Deep tunnelling of CF₃ in 3-(trifluoromethyl)pyrrole

The CF₃ group of 3-(trifluoromethyl)pyrrole (SMILES FC(F)(F)c1cc[nH]c1) turns about its C–C bond. In cm⁻¹, on 2π-periodic functions,

H = −0.49 d²/dφ² + V, V = 202(1 − cos 3φ)/2 − 30(1 − cos 6φ)/2.

V was fitted to MP2/def2-TZVP energies along a relaxed scan, and F = 0.49 comes from the reduced moment of inertia; the rounded numbers define H.

The ground state, of energy E₀, has period 2π/3. The lowest level whose state gains a phase exp(2πi/3) over that angle lies higher by δ. Bound δ without subtracting two energies. All claims are about this model, not about experiment.

Bounds on E₀, δ and the integrals M and R are rounded outwards (lower ones down, upper ones up), but the tabulated q± and ψ± to the nearest. Ratios, percentages and bounds on δ come from the printed numbers.

Put θ = 3φ, let ψ be the ground state, and write M = ∫ψ² dθ and R = ∫ψ⁻² dθ over one period. Write the other state as fψ, with f(θ + 2π) = exp(2πi/3)f(θ). Then δ = min 4.41∫ψ²|f′|²/∫ψ²|f|². Over any period f changes by √3|f|, so by Cauchy–Schwarz 3|f|² ≤ R∫ψ²|f′|², and δ ≥ 13.23/(MR). Since 4·30 < 202, V rises all the way from θ = 0 to π, and ψ falls. Now try f = 1 + (exp(2πi/3) − 1)t, with t(θ) = R⁻¹∫₀^θ ψ⁻². It has |f|² = 1 − 3t(1 − t), and ψ²t ≤ θ/R up to π, so ∫ψ²|f|² ≥ M − 3π²/R and δ ≤ 13.23/(MR − 3π²).

A rough E₀ is enough. With c = cos θ, exp(2.2c) has local energy 49.6556 − 91.298c + 51.3444c² ≥ 9.07, which is Barta's lower bound. The state cos^10(θ/2) has ⟨c⟩ = 10/11 and energy 4.41·10²/76 + 202/22 − 30·21/(11·12) ≈ 5.803 + 9.182 − 4.773. So 9.07 ≤ E₀ ≤ 10.22.

Start at the barrier top with ψ = 1, ψ′ = 0, and follow ψ″ = qψ, q = (V − E₀)/4.41, into the well. By Sturm's comparison a larger q makes ψ larger. On 8 steps of 22.5°, use q₊ = (max V − 9.07)/4.41 or q₋ = (min V − 10.22)/4.41, with values of ψ± at each step's end:

θ | V | q₋ | q₊ | ψ₋ | ψ₊
180° to 157.5° | 202.0 to 189.9 | 40.75 | 43.75 | 6.17 | 6.75
157.5° to 135° | 189.9 to 157.4 | 33.38 | 41.01 | 62.3 | 84.4
135° to 112.5° | 157.4 to 114.0 | 23.54 | 33.64 | 458 | 865
112.5° to 90° | 114.0 to 71.0 | 13.78 | 23.80 | 2260 | 6420
90° to 67.5° | 71.0 to 36.7 | 6.014 | 14.04 | 7280 | 32100
67.5° to 45° | 36.7 to 14.6 | 0.9892 | 6.275 | 15500 | 105000
45° to 22.5° | 14.6 to 3.3 | −1.570 | 1.250 | 22500 | 228000
22.5° to 0° | 3.3 to 0.0 | −2.317 | −1.310 | held | 341000

The first entries are cosh(6.383π/8) and cosh(6.614π/8). ψ₋ is held constant from the step on which it would turn down, since the true ψ keeps rising. Integrating exactly, M ≤ 2∫ψ₊² ≤ 9.24×10¹⁰ and R ≤ 2∫ψ₋⁻² ≤ 0.314, which already proves δ ≥ 4.55×10⁻¹⁰ cm⁻¹. The table refines the steps, and its starred rows use 10.1676 ≤ E₀ ≤ 10.1677, from 11 plane waves and a Schur complement.

steps | M | R | δ | upper/lower | time
8 | [8.15×10⁸, 9.24×10¹⁰] | [0.302, 0.314] | [4.55×10⁻¹⁰, 5.38×10⁻⁸] | 120 | 1 ms
20 | [3.41×10⁹, 2.53×10¹⁰] | [0.3026, 0.3057] | [1.71×10⁻⁹, 1.29×10⁻⁸] | 7.5 | 2 ms
100 | [7.10×10⁹, 1.25×10¹⁰] | [0.3029, 0.3043] | [3.47×10⁻⁹, 6.16×10⁻⁹] | 1.78 | 7 ms
500 | [8.21×10⁹, 1.08×10¹⁰] | [0.30307, 0.30406] | [4.02×10⁻⁹, 5.32×10⁻⁹] | 1.32 | 40 ms
2500 | [8.45×10⁹, 1.05×10¹⁰] | [0.30310, 0.30404] | [4.14×10⁻⁹, 5.17×10⁻⁹] | 1.25 | 200 ms
2500* | [8.52×10⁹, 8.66×10⁹] | [0.303976, 0.303989] | [5.025×10⁻⁹, 5.109×10⁻⁹] | 1.017 | 200 ms
20000* | [8.583×10⁹, 8.600×10⁹] | [0.3039818, 0.3039835] | [5.060×10⁻⁹, 5.071×10⁻⁹] | 1.0022 | 1.3 s

At 2500 steps the rough E₀ accounts for 92% of ln(upper/lower). In the end E₀ is known to 0.0001 cm⁻¹ and δ to 1.1×10⁻¹¹, or 0.22% of itself; subtraction would need both levels to 13 digits (uncertified, it gives 5.0658×10⁻⁹). Half a tunnelling period of the CF₃ group in 3-(trifluoromethyl)pyrrole is about 0.0033 s. Mathieu's deep-well formula 26.46·√(2/π)·s^(3/4)·exp(−4√s), with s = 202/4.41 ≈ 45.8050 and the term −30(1 − cos 6φ)/2 ignored, gives 6.50×10⁻¹⁰, or 0.128 times the lower bound.

Gaps and ratios use the printed bounds unless stated. Intermediate decimals and uncertified values are each rounded from full precision. The final bounds are the row with 20000 steps, and the worked staircase is the first row.